Delsarte–Yudin bounds for 69 particles on the sphere S² with the Riesz repulsion 1/r²

N = 69 classical particles lie on the unit sphere in ℝ³, and r is the chord between two. The energy E sums 1/r² over all 2346 pairs, and E₀ is its minimum.

Bounds are rounded outwards (lower ones down, upper ones up) after allowing for numerical error, which can move even a round value. Gaps come from the printed bounds, and shares of the gap are rounded so that they add up.

With t = x·y = 1 − r²/2, a pair has f(t) = 1/(2 − 2t). The zonal polynomials of S² are P₁ = t, P₂ = (3t² − 1)/2, P₃ = (5t³ − 3t)/2, P₄ = (35t⁴ − 30t² + 3)/8, P₅ = (63t⁵ − 70t³ + 15t)/8, P₆ = (231t⁶ − 315t⁴ + 105t² − 5)/16, P₇ = (429t⁷ − 693t⁵ + 315t³ − 35t)/16, … By the addition theorem, each structure factor S_k = 1 + (2/69) Σ_pairs P_k(t) is a sum of squares. For h = Σ c_k P_k,
E = 2380.5 c₀ − 34.5 h(1) + Σ_pairs (f − h) + 34.5 Σ_(k≥1) c_k S_k,
so E₀ ≥ 2380.5 c₀ − 34.5 h(1) if h ≤ f and c₁, c₂, … ≥ 0.

Where should h touch f? The uniform moments are ⟨t^j⟩ = 0, 1/3, 0, 1/5, 0, 1/7, 0, 1/9, 0, … If S₁ to S_m vanished, a particle's 68 partners would have Σ t^j = 69⟨t^j⟩ − 1 = −1, 22, −1, 64/5, −1, 62/7, −1, 20/3, −1, … up to j = m. Rule m, the Gauss or Radau quadrature for these sums, puts w partners at each root t of a polynomial. As f's derivatives are nonnegative, its Hermite interpolant there is an h ≤ f. Each has c_k ≥ 0, and proves E₀ ≥ 34.5 Σ w f. The last column is the rule's own 1 + Σ w P_(m+1)(t), which no real configuration can make negative. The table skips some m, and its entries are calculated from the unrounded t and w.
m | polynomial | t (w) | f(t) | lower bound | S_(m+1)
1 | 68t + 1 | −0.015 (68) | 0.4928 | 1155 | −33
2 | (t + 1)(67t − 21) | −1 (16.99), 0.313 (51.01) | 0.2500, 0.7283 | 1428 | −36
3 | 65t² + 2t − 21 | −0.584 (33.96), 0.553 (34.04) | 0.3157, 1.119 | 1684 | −25
4 | (t + 1)(105t² − 38t − 21) | −1 (7.54), −0.301 (34.79), 0.663 (25.67) | 0.2500, 0.3842, 1.485 | 1841 | −26
7 | 1855t⁴ + 140t³ − 1530t² − 60t + 147 | −0.864 (11.76), −0.353 (22.05), 0.314 (22.09), 0.828 (12.1) | 0.2682, 0.3695, 0.7284, 2.909 | 2159 | −17
10 | (t + 1)(3003t⁵ − 945t⁴ − 2730t³ + 630t² + 455t − 45) | −1 (1.86), −0.809 (10.71), −0.409 (16.27), 0.092 (17.49), 0.561 (14.14), 0.879 (7.54) | 0.2500, 0.2764, 0.3549, 0.5506, 1.138, 4.147 | 2283.2 | −13
13 | degree 7 | −0.953 (4.14), −0.760 (8.96), −0.448 (12.31), −0.066 (13.65), 0.323 (12.83), 0.659 (10.1), 0.895 (6.01) | 0.2560, 0.2840, 0.3454, 0.4690, 0.7383, 1.467, 4.759 | 2316.14 | −3.9
14 | degree 8 | −1 (0.9), −0.906 (5.4), …, 0.342 (12.2), 0.665 (9.78), 0.896 (5.94) | 0.2500, 0.2624, …, 0.7603, 1.492, 4.787 | 2317.16 | 3.7
At m = 15, the rule has a root outside (−1, 1). Rule 14 has S₁₆ = 16, S₁₇ = −4.3, S₁₈ = −3.9, S₁₉ = 0.87, S₂₀ = −0.23.

For an explicit h of degree 7, round the nodes to −0.9, −0.9, −0.4, −0.4, 0.3, 0.3, 0.8, 0.8 (doubled where h is tangent). Calculated unrounded and shown to 4 decimals, f's divided differences are
order 0: 0.2632, 0.2632, 0.3571, 0.3571, 0.7143, 0.7143, 2.5, 2.5
order 1: 0.1385, 0.188, 0.2551, 0.5102, 1.0204, 3.5714, 12.5
order 2: 0.0989, 0.1343, 0.3644, 0.7289, 5.102, 17.8571
order 3: 0.0707, 0.1918, 0.5206, 3.6443, 25.5102
order 4: 0.101, 0.274, 2.6031, 18.2216
order 5: 0.1442, 1.37, 13.0154
order 6: 0.7211, 6.8502
order 7: 3.6054
h = 0.2632 + 0.1385(t + 0.9) + 0.0989(t + 0.9)² + 0.0707(t + 0.9)²(t + 0.4) + 0.101(t + 0.9)²(t + 0.4)² + 0.1442(t + 0.9)²(t + 0.4)²(t − 0.3) + 0.7211(t + 0.9)²(t + 0.4)²(t − 0.3)² + 3.6054(t + 0.9)²(t + 0.4)²(t − 0.3)²(t − 0.8)
= 0.4731 + 0.5254t + 1.0171t² + 0.3897t³ − 2.5959t⁴ − 0.7932t⁵ + 5.0475t⁶ + 3.6054t⁷
= 1.014 + 1.6211 P₁ + 1.5983 P₂ + 1.3329 P₃ + 0.9799 P₄ + 0.6388 P₅ + 0.3496 P₆ + 0.1345 P₇.
Here f − h = (t + 0.9)²(t + 0.4)²(t − 0.3)²(t − 0.8)² f⁽⁸⁾(ξ)/40320 ≥ 0, h(1) = 7.669 and E₀ ≥ 2149.

Rule 14 violates S₁₇ ≥ 0. Linear programs go further, with h ≤ f proved in interval arithmetic.
degree | k > 14 held at S_k ≈ 0 | nearest shells t (w) with w ≥ 0.01, uncertified | lower bound | next S_k ≤ −0.002 (k ≤ 38) | seconds
17 | 17 | 0.344 (12.13), 0.665 (9.76), 0.896 (5.94) | 2317.21 | S₁₈ = −8.2 | 0.1
18 | 17, 18 | 0.35 (11.81), 0.666 (9.68), 0.896 (5.92) | 2317.36 | S₁₉ = −7.9 | 0.09
19 | 17, 18, 19 | 0.364 (10.92), 0.668 (9.54), 0.896 (5.91) | 2317.55 | S₂₀ = −8.2 | 0.1
20 | 17, 18, 19, 20 | 0.397 (8.25), 0.671 (9.29), 0.896 (5.89) | 2317.78 | S₂₁ = −7.8 | 0.1
38 | 17, 18, 19, 20, 21, 22, 23, 24, 25, 29, 33, 34, 35, 36, 37, 38 | 0.612 (5.47), 0.704 (5.05), 0.897 (5.78) | 2318.60 | – | 0.2

The best of 1000 numerical descents has, numerically, the point group D3, 12 kinds of site and the Delaunay coordinations 5 (×12), 6 (×57), with t from −0.988 to 0.912. Its verified energy gives 2318.60 ≤ E₀ ≤ 2322.90. Relative to the upper bound, the gap is 50% at degree 1, 39% at 2, 28% at 3, 21% at 4, 7.1% at 7, 1.7% at 10, 0.29% at 13, 0.25% at 14, 0.24% at 17, 0.24% at 18, 0.23% at 19, 0.22% at 20 and 0.19% at 38.

Of the remaining gap of 4.30, Σ (f − h) supplies 44.9% (all shares are uncertified, and from unrounded values). Here the trial's pairs are assigned to the relaxed optimum's nearest shell in t, for the first 7 of 16:
r | partners, relaxed | partners, trial | share of gap
0.454 | 5.78 | 5.83 | 41.8%
0.769 | 5.05 | 5.13 | 2.5%
0.880 | 5.47 | 5.65 | 0.4%
1.130 | 7.67 | 6.17 | 0.1%
1.211 | 2.98 | 4.26 | under 0.1%
1.279 | 2.91 | 3.57 | under 0.1%
1.435 | 7.06 | 5.22 | under 0.1%
The S_k supply 55.1%, with 20.9% from those that the next table leaves out. Forbidding P_k at degree 38 adds the last column to the relative gap. A 0 means zero within the solvers' tolerance.
k | c_k | relaxed S_k | trial S_k | share of gap | loss
1 | 2.20 | 0 | 0 | 0% | 69%
2 | 2.47 | 0 | 6.1×10⁻⁵ | 0.1% | 46%
11 | 0.224 | 0 | 0.032 | 5.8% | 1.3%
12 | 0.115 | 0 | 0.037 | 3.4% | 0.61%
13 | 0.0475 | 0 | 0.011 | 0.4% | 0.22%
14 | 0.0123 | 0 | 1.6 | 16.2% | 0.0058%
15 | 0 | 8.9 | 7.4 | 0% | 0
16 | 0 | 4.2 | 2.3 | 0% | 0
17 | 0.00577 | 0 | 0.81 | 3.8% | 0.029%
18 | 0.0113 | 0 | 0.50 | 4.5% | 0.032%

No slack term can exceed the gap, so a ground state has every r ≥ 0.25 (by interval bounds on the last f − h; the trial's least is 0.419) and S₁ ≤ 4.30/(34.5c₁) ≤ 0.057, or |Σx| ≤ 2.0.